Effective mass along ∇x from the ground state's density, in a tetragonal lattice with space group P4/nbm

In the infinite continuum, H = −∇² + (∇²√ρ)/√ρ has ground state √ρ, where

ρ = 1 − 0.5 C₁ − 0.35 C₂
C₁ = cos z
C₂ = sin 2x cos y sin z − cos x sin 2y sin z

The coordinates are the phases of the reciprocal basis vectors, in which ∇² = ∂x² + ∂y² + 1.5∂z². For small k along ∇x the lowest band is φ|k|². Bound φ = m/m*, which is also a mean-field condensate's superfluid fraction at this density.

Bounds are rounded outwards (lower ones down, upper ones up). Percentages come from the printed numbers.

For periodic u, the state √ρ exp(iκ(x + u)) has energy κ²J, where J = ⟨ρ|∇(x + u)|²⟩ is a mean over the cell. The best u is exact to order κ², so φ = min J. Subdividing the cell proves 0.26 ≤ ρ ≤ 1.74, so φ ≥ 0.26. By Cauchy–Schwarz, any conserved current also gives a lower bound. A uniform one gives φ ≥ 1/⟨1/ρ⟩ ≥ 0.82, and straight streamlines (Leggett) the mean of each line's harmonic mean, φ ≥ 0.96. At fixed x, ρ averages to 1, so no u(x) improves on φ ≤ 1.

Any u has a residual r = ∇·ρ∇(x + u), and correcting it would lower J by exactly ⟨r (−∇·ρ∇)⁻¹ r⟩. Replacing ρ there by its extremes puts the minimum between J − R/0.26 and J − R/1.74, where R = ⟨r (−∇²)⁻¹ r⟩. These 20 waves are needed, with −∇²f = tf:

wave | t | mean square
f₁ = cos 2x cos y sin z | 6.5 | 1/8
f₂ = sin x sin 2y sin z | 6.5 | 1/8
f₃ = cos x sin y | 2 | 1/4
f₄ = sin 2x | 4 | 1/2
f₅ = cos x sin y cos 2z | 8 | 1/8
f₆ = cos 3x sin y | 10 | 1/4
f₇ = sin 2x cos 2z | 10 | 1/4
f₈ = cos x sin 3y | 10 | 1/4
f₉ = cos 2x cos y sin 2z | 11 | 1/8
f₁₀ = sin x sin 2y sin 2z | 11 | 1/8
f₁₁ = sin 4x | 16 | 1/2
f₁₂ = cos 3x sin y cos 2z | 16 | 1/8
f₁₃ = cos x sin 3y cos 2z | 16 | 1/8
f₁₄ = cos 3x sin 3y | 18 | 1/4
f₁₅ = sin 4x cos 2y | 20 | 1/4
f₁₆ = sin 2x cos 4y | 20 | 1/4
f₁₇ = sin 4x cos 2z | 22 | 1/4
f₁₈ = cos 3x sin 3y cos 2z | 24 | 1/8
f₁₉ = sin 4x cos 2y cos 2z | 26 | 1/8
f₂₀ = sin 2x cos 4y cos 2z | 26 | 1/8

∇x·∇C₁ = 0 and ∇x·∇C₂ = 2 f₁ + f₂. So u = 0 has r = −0.7 f₁ − 0.35 f₂ and R = 0.7²×(1/8)/6.5 + 0.35²×(1/8)/6.5 ≈ 0.01178, giving 0.954 ≤ φ ≤ 0.994, which gains nothing from below. Next vary u in f₁ and f₂.

−∇·(C₁∇f₁) = 4 f₉
−∇·(C₂∇f₁) = −(1/8) f₃ + (1/2) f₅ − (5/8) f₆ − (5/8) f₈ + f₁₁ + f₁₂ + f₁₃ − (9/8) f₁₄ + (5/4) f₁₅ − (11/8) f₁₇ + (3/2) f₁₈ − (13/8) f₁₉
−∇·(C₁∇f₂) = 4 f₁₀
−∇·(C₂∇f₂) = (1/8) f₃ − (1/4) f₄ − (1/2) f₅ − (5/8) f₆ + (5/8) f₇ + (5/8) f₈ + f₁₂ − f₁₃ − (9/8) f₁₄ + (5/4) f₁₆ + (3/2) f₁₈ − (13/8) f₂₀

With coefficients c₁ and c₂, J = 1 + 0.175 c₁ + 0.0875 c₂ + 0.8125 c₁² + 0.8125 c₂². Near its minimum, u = −0.11 f₁ − 0.05 f₂ has J ≈ 0.98824 and
r = 0.015 f₁ − 0.025 f₂ + 0.002625 f₃ + 0.004375 f₄ − 0.0105 f₅ + 0.035 f₆ − 0.0109375 f₇ + 0.013125 f₈ − 0.22 f₉ − 0.1 f₁₀ − 0.0385 f₁₁ − 0.056 f₁₂ − 0.021 f₁₃ + 0.063 f₁₄ − 0.048125 f₁₅ − 0.021875 f₁₆ + 0.0529375 f₁₇ − 0.084 f₁₈ + 0.0625625 f₁₉ + 0.0284375 f₂₀.
Then R ≈ 0.000979 (its largest parts being 56% from f₉, 12% from f₁₀ and 5.6% from f₁₄), so 0.9844 ≤ φ ≤ 0.9877. The best u has the symmetry of ∇x·∇ρ, and all such waves up to a cutoff give:

symmetrized waves in u | J ≤ | φ ≥ | φ ≤ | width/(1 − φ) | time
7 with t ≤ 6.5 | 0.9883 | 0.9845 | 0.9877 | 25% | 0.9 ms
17 with t ≤ 11 | 0.9875 | 0.9861 | 0.9873 | 9.3% | 0.9 ms
38 with t ≤ 19.5 | 0.98724 | 0.98670 | 0.98716 | 3.6% | 1 ms
87 with t ≤ 34 | 0.987069 | 0.987006 | 0.987060 | 0.42% | 3 ms
193 with t ≤ 58.5 | 0.9870496 | 0.9870445 | 0.9870488 | 0.033% | 7 ms
427 with t ≤ 100 | 0.98704774 | 0.98704754 | 0.98704771 | 0.0013% | 17 ms

So 1.01312225 ≤ m*/m ≤ 1.01312243. Second order in ρ − 1 gives 1 − 0.01178, which is provably too high, by about 9.1% of 1 − φ. Along ∇z, φ lies in [0.8552, 0.8553], so that direction is heavier.

Changing the modulation gives:

ρ | second order | certified φ
1 − 0.25 C₁ − 0.175 C₂ | 0.9971 | [0.9969, 0.9970]
1 − 0.35 C₂ | 0.9882 | [0.9878, 0.9879]
1 − 0.5 C₁ | 1 | 1